Heat-bath dynamics of the paths of a 4-state Markov chain

A doubly infinite sequence of the letters a, b, c, d is a stationary Markov chain, whose transition matrix is [[2,0,3,1], [3,0,2,1], [2,2,0,2], [2,2,1,1]]/6. At rate 1 each site is redrawn given all the others. Bound the generator's gap Δ in equilibrium.

All bounds are rounded outwards (lower ones down, upper ones up). The percentage width comes from the printed bounds, as does the percentage after “at least”, which is rounded down.

Minus the generator is H = Σhᵢ, with projectors hᵢ = 1 − (conditional average over site i). In each context, with a dot for that site, the odds of a:b:c:d are
2:0:3:1 in a·a
0:0:3:1 in a·b
6:0:0:1 in a·c
2:0:6:1 in a·d
3:0:2:1 in b·a
0:0:2:1 in b·b
9:0:0:1 in b·c
3:0:4:1 in b·d
2:3:0:2 in c·a
3:2:0:1 in c·c
1:1:0:1 in c·d
2:3:1:1 in d·a
0:0:1:1 in d·b
6:4:0:1 in d·c
2:2:2:1 in d·d
Elsewhere its value is forced.
The moves connect all fillings of 2 or more sites, so only constants are invariant.

Path coupling gives Δ ≥ κ if a one-site difference between two copies always heals faster, by κ, than it spreads. The same update rule extends to forbidden configurations, so the copies may pass through those. The difference heals at rate 1, and spreads at the total variation by which it shifts a neighbour's law. When the site beyond is a, b, c, d, that is:
difference | left | right | worst total
a/b | 1/3, 1/2, 5/7, 5/7 | 1/6, 1/12, 3/70, 1/6 | 37/42
a/c | 11/21, 2/5, 3/14, 20/77 | 23/42, 3/4, 5/14, 2/3 | 107/84
a/d | 1/6, 1/6, 2/21, 1/7 | 3/7, 1/4, 4/11, 8/21 | 25/42
b/c | 6/7, 9/10, 5/6, 10/11 | 23/42, 2/3, 2/5, 13/24 | 52/33
b/d | 2/9, 3/8, 2/3, 4/7 | 3/7, 1/6, 4/11, 17/56 | 23/21
c/d | 2/3, 21/40, 1/6, 26/77 | 1/7, 1/2, 5/66, 2/7 | 7/6
So κ = 1 − 52/33 = −19/33, which fails.

On 2 free sites (in parentheses) between fixed ones, the slowest blocks of H are
a(10 fillings, from aa)a: characteristic polynomial x(x − 1)(x − 2)⁴(9261x⁴ − 37044x³ + 51653x² − 29218x + 5400), eigenvalues 0, 0.361, 0.883, 1, 1.12, …
a(10 fillings, from aa)d: eigenvalues 0, 0.313, 0.890, 1, 1.11, …
a(ac,ad,cd,dc,dd)b: [[99,−63,0,−36,0], [−189,385,−168,0,−28], [0,−56,84,0,−28], [−216,0,0,342,−126], [0,−56,−168,−126,350]]/252, characteristic polynomial x(x − 1)(x − 2)(63x² − 126x + 32), eigenvalues 0, (21 − √217)/21, 1, (21 + √217)/21, 2
b(10 fillings, from aa)a: characteristic polynomial x(x − 1)(x − 2)⁴(336x⁴ − 1344x³ + 1873x² − 1058x + 195), eigenvalues 0, 0.359, 0.880, 1, 1.12, …
b(10 fillings, from aa)d: characteristic polynomial x(x − 1)(x − 2)⁴(11340x⁴ − 45360x³ + 63027x² − 35334x + 6394), eigenvalues 0, 0.346, 0.883, 1, 1.12, …
d(13 fillings, from aa)a: eigenvalues 0, 0.380, 0.830, 0.899, 1.10, …

A short certificate, checked exactly, is M = 0.5{h₁,h₂} + 0.5{h₂,h₃} + {h₁,h₃} + ΣᵢΣ_P aᵢ(P) Pᵢ ≥ 0, where h = ΣP, with one projector P for each context:
context | a₁, a₂, a₃ | 1 − Σa
a·a | 0.22, 0.5, 0.2 | 0.08
a·b | 0, 0.65, 0.27 | 0.08
a·c | 0.5, 0.4, 0.02 | 0.08
a·d | 0.29, 0.42, 0.21 | 0.08
b·a | 0.3, 0.6, 0.02 | 0.08
b·b | −0.1, 0.8, 0.22 | 0.08
b·c | 0.4, 0.6, −0.08 | 0.08
b·d | 0.3, 0.55, 0.07 | 0.08
c·a | 0.2, 0.5, 0.22 | 0.08
c·c | 0.3, 0.45, 0.17 | 0.08
c·d | 0.21, 0.35, 0.36 | 0.08
d·a | 0.19, 0.4, 0.33 | 0.08
d·b | −0.2, 0.8, 0.32 | 0.08
d·c | 0.2, 0.45, 0.27 | 0.08
d·d | 0.28, 0.38, 0.26 | 0.08
The anticommutators have total weight 1 at each distance up to 2, as in H², and farther terms commute and have products ≥ 0. So the translates of M add up to at most H² − 0.08H, and Δ ≥ 0.08.

The transfer matrix on a, b, c, d is [[2,0,3,1], [3,0,2,1], [2,2,0,2], [2,2,1,1]]/6. From (6x + 1)(x − 1)(18x² + 6x + 1) = 0 its top eigenvalue is 1, with left vector (63, 28, 47, 37) and right (1, 1, 1, 1). So P(aa) = 3/25, P(ac) = 9/50, P(ad) = 3/50, P(ba) = 2/25, P(bc) = 4/75, P(bd) = 2/75, P(ca) = 47/525, P(cb) = 47/525, P(cd) = 47/525, P(da) = 37/525, P(db) = 37/525, P(dc) = 37/1050, P(dd) = 37/1050.

Upper bounds. A test function Σₓe^(ikx)uₓ gives Δ ≤ f/S, its Dirichlet form over its variance, per site. Below, [w] is 1 where the string w occurs and 0 elsewhere. For u = [b] − [c] at k = π, f sums probability × rate × |change|² over one direction of each move that contributes: (b→a)a 2/25 × 2/7 × 1; a(c→a)a 3/50 × 1/3 × 1; a(c→a)d 3/50 × 2/9 × 1; a(d→c)a 1/50 × 1/2 × 1; a(d→c)b 1/50 × 3/4 × 1; a(d→c)d 1/100 × 2/3 × 1; b(c→a)a 4/225 × 1/2 × 1; b(c→a)d 4/225 × 3/8 × 1; b(d→c)a 2/225 × 1/3 × 1; b(d→c)b 2/225 × 2/3 × 1; b(d→c)d 1/225 × 1/2 × 1; c(b→a)c 47/1575 × 1/2 × 1; c(b→a)d 47/3150 × 1/3 × 1; c(d→b)a 47/1575 × 3/7 × 1; c(d→b)c 47/3150 × 1/3 × 1; c(d→b)d 47/3150 × 1/3 × 1; d(b→a)c 37/1575 × 6/11 × 1; d(b→a)d 37/3150 × 2/7 × 1; d(c→a)a 37/3150 × 2/7 × 1; d(c→a)d 37/3150 × 2/7 × 1; d(c→b)a 37/3150 × 3/7 × 4; d(c→b)d 37/3150 × 2/7 × 4; d(d→b)a 37/3150 × 3/7 × 1; d(d→b)c 37/6300 × 4/11 × 1; d(d→b)d 37/6300 × 2/7 × 1; d(d→c)a 37/3150 × 1/7 × 1; d(d→c)b 37/3150 × 1/2 × 1; d(d→c)d 37/6300 × 2/7 × 1. S is the Fourier sum of the covariances at all distances, and both come from unrounded values. The best few distinct bounds from each length of string, with k the best multiple of π/2 or π/3 for each u:
u | mean | covariance at distance 0, 1, … | k | S | f | Δ ≤
[c] | 47/175 | 0.196, −0.0721, 0.0174 | π | 0.380 | 0.116 | 0.306
[a] − [c] | 16/175 | 0.620, −0.158, 0.0267 | π | 0.990 | 0.398 | 0.403
[b] − [c] | −19/175 | 0.417, −0.155, 0.0301 | π | 0.787 | 0.232 | 0.295
[c] − [d] | 2/35 | 584/1225, −341/3675, 397/22050 | π | 0.705 | 0.360 | 0.511
[ac] | 9/50 | 369/2500, −81/2500, −3/1250 | π | 261/1300 | 0.116 | 0.578
[ba] | 2/25 | 46/625, −4/625, −4/625 | 2π/3 | 526/5725 | 0.07138 | 0.777
Optimizing u on 2, 3, 4, 5 sites (9, 30, 99, 327 parameters, 0.3 s) gives Δ ≤ 0.257, 0.24247, 0.24219, 0.24217 at k = π.

Lower bounds. Let εₘ be the least nonzero level of m consecutive terms with the worst fixed boundary. Terms more than 1 apart commute, so their products are ≥ 0, and ‖h‖ ≤ 1. Squaring the block and adding its translates, as Knabe did, then gives Δ ≥ (mεₘ − 1)/(m − 1). Gosset and Mozgunov's weights j(m + 1 − j) on the terms give (25/21)(ε₄ − 1/5) at m = 4. More flexibly, a semidefinite program makes Σᵢⱼhᵢhⱼ/(m − |i − j|) − γΣhᵢ/m + Y⊗1 − 1⊗Y ≥ 0 on the block, where Y acts on the excited states of m − 1 terms, within each class of strings that they connect. Over all translates Y cancels and only distant products are missing, so H² ≥ γH and Δ ≥ γ.
m | largest matrix | εₘ ≥ | that boundary | Knabe | Gosset–Mozgunov | unknowns in Y | γ | seconds
2 | 13 | 0.2985 | a…b | none | none | 41 | fails (≈ −0.040) | 0.04
3 | 43 | 0.2743 | a…a | none | none | 604 | 0.228 | 0.3
4 | 142 | 0.2610 | b…a | 0.0146 | 0.0726 | 7122 | 0.24149 | 56

What mattered at m = 3. Each version of that inequality is limited by a worst block state (uncertified), whose products at distance 0, 1, … add up to about the best γ, in units of its energy. With Y = 0 it has 28, 52, 20% of its energy on successive terms, whereas Y forces equal shares.
version | % of its energy in the leading contexts | products by distance | γ
Y = 0 | a·a: 30, a·d: 22, d·a: 16, c·a: 9, the rest: 23 | 1.000, −1.098, 0.046 | none
no products beyond distance 1 | a·d: 31, a·a: 23, d·d: 11, a·b: 10, the rest: 25 | 1.0000, −0.9589 | 0.0410
full | a·d: 23, a·a: 21, d·a: 12, d·d: 11, the rest: 33 | 1.000, −0.822, 0.050 | 0.228

So 0.24149 ≤ Δ ≤ 0.24217, a width of 0.28% of the upper bound. The level ε₄ exceeds Δ by at least 7.7%.